Casimir bounds for spins 1 on an open chain of 15

All 15 sites have spin s = 1. H = Σ J Sᵢ·Sⱼ over 14 bonds:
J = 1 on 1–2, 2–3, 3–4, 4–5, 5–6, 6–7, 7–8, 8–9, 9–10, 10–11, 11–12, 12–13, 13–14, 14–15
Bound E₀, the lowest of its 1.4×10⁷ energies, by splitting H into solvable pieces.

Bounds are rounded outwards (lower ones down, upper ones up). Gaps, the slack and its shares come from the printed numbers.

If H is a sum of pieces, E₀ is at least the sum of their lowest eigenvalues. S(A) sums the spins on the sites A, so S(A)² = Σ s(s+1) + 2Σ Sᵢ·Sⱼ. Two such spins of sizes a and b, coupled to c (written a ⊗ b → c), have S(A)·S(B) = [c(c+1) − a(a+1) − b(b+1)]/2. Images are under (1 15)(2 14)(3 13)(4 12)(5 11)(6 10)(7 9).

Minimizing each bond, E₀ ≥ −14×1×(1 + 1) = −28. That would need S₂·S(1,3) = −2×2 = −4, below its minimum −3.

A star is a site with some of its neighbours. A linear program shares the couplings among stars:
  S₂·S(1,3) ≥ −1×(2 + 1) = −3; likewise S₁₄·S(13,15)
  S₄·S(3,5) ≥ −1×(2 + 1) = −3; likewise S₁₂·S(11,13)
  S₆·S(5,7) ≥ −1×(2 + 1) = −3; likewise S₁₀·S(9,11)
  S₈·S(7,9) ≥ −1×(2 + 1) = −3
So E₀ ≥ −2×3 − 2×3 − 2×3 − 3 = −21.

Any state's mean energy bounds E₀ from above. A collinear state with 2, 4, 6, 8, 10, 12, 14 down satisfies every bond and gives −14×1 = −14. In a coupled state Sᵢ acts as gᵢS(A) (projection theorem), with g = 1 at first. Joining A to B adds the energy K times the product S(A)·S(B), where K = Σ J gᵢgⱼ over the bonds between them:
  Align S(1,3) to 2: g = 1/2.
  Align S(13,15) to 2: g = 1/2.
  S(13,15) with S₁₄, 2 ⊗ 1 → 1: product (2 − 6 − 2)/2 = −3, K = 2×1×(1/2) = 1, energy −3; g scales by (6 − 3)/2 = 3/2 and −1/2.
  S₁₁ with S(13,14,15), 1 ⊗ 1 → 2: product (6 − 2 − 2)/2 = 1, K = 0, energy 0; g scales by 1/2 and 1/2.
  S(11,13,14,15) with S₁₂, 2 ⊗ 1 → 1: product (2 − 6 − 2)/2 = −3, K = 1×(1/2) + 1×(3/8) = 0.875, energy −2.625; g scales by (6 − 3)/2 = 3/2 and −1/2.
  S₉ with S(11…15), 1 ⊗ 1 → 2: product (6 − 2 − 2)/2 = 1, K = 0, energy 0; g scales by 1/2 and 1/2.
  S(1,3) with S₂, 2 ⊗ 1 → 1: product (2 − 6 − 2)/2 = −3, K = 2×1×(1/2) = 1, energy −3; g scales by (6 − 3)/2 = 3/2 and −1/2.
  S(1,2,3) with S₅, 1 ⊗ 1 → 2: product (6 − 2 − 2)/2 = 1, K = 0, energy 0; g scales by 1/2 and 1/2.
  S(9,11…15) with S₁₀, 2 ⊗ 1 → 1: product (2 − 6 − 2)/2 = −3, K = 1×(1/2) + 1×(3/8) = 0.875, energy −2.625; g scales by (6 − 3)/2 = 3/2 and −1/2.
  S₇ with S(9…15), 1 ⊗ 1 → 2: product (6 − 2 − 2)/2 = 1, K = 0, energy 0; g scales by 1/2 and 1/2.
  S(7,9…15) with S₈, 2 ⊗ 1 → 1: product (2 − 6 − 2)/2 = −3, K = 1×(1/2) + 1×(3/8) = 0.875, energy −2.625; g scales by (6 − 3)/2 = 3/2 and −1/2.
  S(1,2,3,5) with S₄, 2 ⊗ 1 → 1: product (2 − 6 − 2)/2 = −3, K = 1×(3/8) + 1×(1/2) = 0.875, energy −2.625; g scales by (6 − 3)/2 = 3/2 and −1/2.
  S(1…5) with S(7…15), 1 ⊗ 1 → 2: product (6 − 2 − 2)/2 = 1, K = 0, energy 0; g scales by 1/2 and 1/2.
  S(1…5,7…15) with S₆, 2 ⊗ 1 → 1: product (2 − 6 − 2)/2 = −3, K = 2×1×(3/8) = 0.75, energy −2.25.
So E₀ ≤ −2×3 − 4×2.625 − 2.25 = −18.75, with S = 1.

method | certified E₀ | relative gap to −19.827
14 bonds | ≥ −28.000 | 41%
+ 13 stars | ≥ −21.000 | 5.9%
+ mixtures of S(A)², S(B)², S(A)·S(B) on pairs, ≤ 6 connected sites, stars or bicliques (0.1 s) | ≥ −21.000 | 5.9%
SDP, ⟨O†O⟩ ≥ 0 for O linear in the spins (56 moments, <0.1 s) | ≥ −28.001 | 41%
SDP, O quadratic (2877 moments, 9 s) | ≥ −20.051 | 1.1%
collinear | ≤ −14.000 | 29%
coupled | ≤ −18.750 | 5.4%
matrix-product state (80 multiplets kept, S = 1, 1 s) | ≤ −19.827 | 0

Uncertified ⟨Sᵢ·Sⱼ⟩, averaged over images, in the matrix-product state (coupled state in brackets): −1.616 (−1.500) on 1–2, −1.292 (−1.500) on 2–3, −1.430 (−1.125) on 3–4, −1.376 (−1.500) on 4–5, −1.406 (−1.125) on 5–6, −1.394 (−1.313) on 6–7, −1.400 (−1.313) on 7–8. The last split's slack, −19.827 + 21 = 1.173, divides among its pieces by how far their means in that state (from unrounded correlations) exceed their minima:
piece | mean | minimum | share with images
S₆·S(5,7) | −2.80 | −3 | 34%
S₄·S(3,5) | −2.806 | −3 | 33%
S₈·S(7,9) | −2.80 | −3 | 17%
S₂·S(1,3) | −2.908 | −3 | 16%